Shooting with a truncated series for a Coulomb-plus-linear potential in two dimensions

(a) A particle in two dimensions has H = −∇² + V with V = r/5 − 1/r (ħ²/2m = 1). E₀ is its lowest energy. Enclose E₀ with a few terms of a Taylor series.
(b) E₀ is its lowest energy with angular momentum ℓ = 1. The rest is as in (a).

(a) The ground state has no node, so work among radial states. Here ∇²ψ = ψ″ + ψ′/r, with weight r.

Solve (H − E)Pφ = 0 by a series P = Σcₙrⁿ with c₀ = 1, and cut it off, leaving (H − E)Pφ = Rφ. If P > 0 and R ≥ 0, Barta's inequality gives E₀ ≥ E. If R ≤ 0 up to a first zero of P, then Pφ cut off there is a trial state, and E₀ ≤ E.

With E = −9/10 and φ = e^(−r/2), n²cₙ = (n − 3/2)cₙ₋₁ + (13/20)cₙ₋₂ + (1/5)cₙ₋₃. So c₁ = (−1/2) = −1/2 and c₂ = (−1/4 + 13/20)/4 = 1/10. Stopping there,
  P = r²/10 − r/2 + 1 = (1/10)(r − 5/2)² + 3/8 > 0
  R = r³/50 − 7r²/200 + r/40 = (1/50)r(r − 7/8)² + 31r/3200 ≥ 0
so E₀ ≥ −9/10 = −0.9.

With E = −3/4 and φ = e^(−r), n²cₙ = (2n − 2)cₙ₋₁ − (1/4)cₙ₋₂ + (1/5)cₙ₋₃. So c₁ = 0 and c₂ = (−1/4)/4 = −1/16. Stopping there,
  P(5) = 1 − 25/16 < 0
  −R = r³/80 − r²/64 + r/20 = (1/80)r(r − 5/8)² + 231r/5120 ≥ 0 up to r = 5
so E₀ ≤ −3/4 = −0.75.

With E = −4/5 and φ = e^(−3r/2), n²cₙ = (3n − 5/2)cₙ₋₁ − (29/20)cₙ₋₂ + (1/5)cₙ₋₃. So c₁ = (1/2) = 1/2, c₂ = (7/4 − 29/20)/4 = 3/40, c₃ = (39/80 − 29/40 + 1/5)/9 = −1/240 and c₄ = (−19/480 − 87/800 + 1/10)/16 = −29/9600. Stopping there,
  P(9) = 1 + 9/2 + 243/40 − 243/80 − 63423/3200 < 0
  −R = 29r⁵/48000 − 227r⁴/64000 + 107r³/6400 = (29/48000)r³(r − 3)² + r⁴/12800 + 361r³/32000 ≥ 0 up to r = 9
so E₀ ≤ −4/5 = −0.8.

So −0.900 ≤ E₀ ≤ −0.800, a gap of 8.5% of the kinetic energy (1.17). Numerically (uncertified) E₀ ≈ −0.8115. On the same scale the lower bound misses it by 7.6%, and the upper bounds −0.750 and −0.800 by 5.3% and 0.98%.

(b) Writing ψ = re^(iθ)f(r) makes f a radial function in 4 dimensions, with ∇²f = f″ + 3f′/r and weight r³.

With E = 1/2 and φ = e^(−r), n(n + 2)cₙ = 2ncₙ₋₁ − (3/2)cₙ₋₂ + (1/5)cₙ₋₃. So c₁ = 2/3 and c₂ = (8/3 − 3/2)/8 = 7/48. Stopping there,
  P = 7r²/48 + 2r/3 + 1 > 0
  R = 7r³/240 − 41r²/480 + 3r/40 = (7/240)r(r − 41/28)² + 67r/5376 ≥ 0
so E₀ ≥ 1/2 = 0.5.

With E = 3/5 and φ = e^(−r), n(n + 2)cₙ = 2ncₙ₋₁ − (8/5)cₙ₋₂ + (1/5)cₙ₋₃. So c₁ = 2/3, c₂ = (8/3 − 8/5)/8 = 2/15, c₃ = (4/5 − 16/15 + 1/5)/15 = −1/225 and c₄ = (−8/225 − 16/75 + 2/15)/24 = −13/2700. Stopping there,
  P(9) = 1 + 6 + 54/5 − 81/25 − 3159/100 < 0
  −R = 13r⁵/13500 − 23r⁴/3375 + 97r³/6750 = (13/13500)r³(r − 46/13)² + 203r³/87750 ≥ 0 up to r = 9
so E₀ ≤ 3/5 = 0.6.

So 0.500 ≤ E₀ ≤ 0.600, a gap of 20% of the kinetic energy (0.499). Numerically (uncertified) E₀ ≈ 0.5705. On the same scale the lower bound misses it by 14%, and the upper by 5.9%.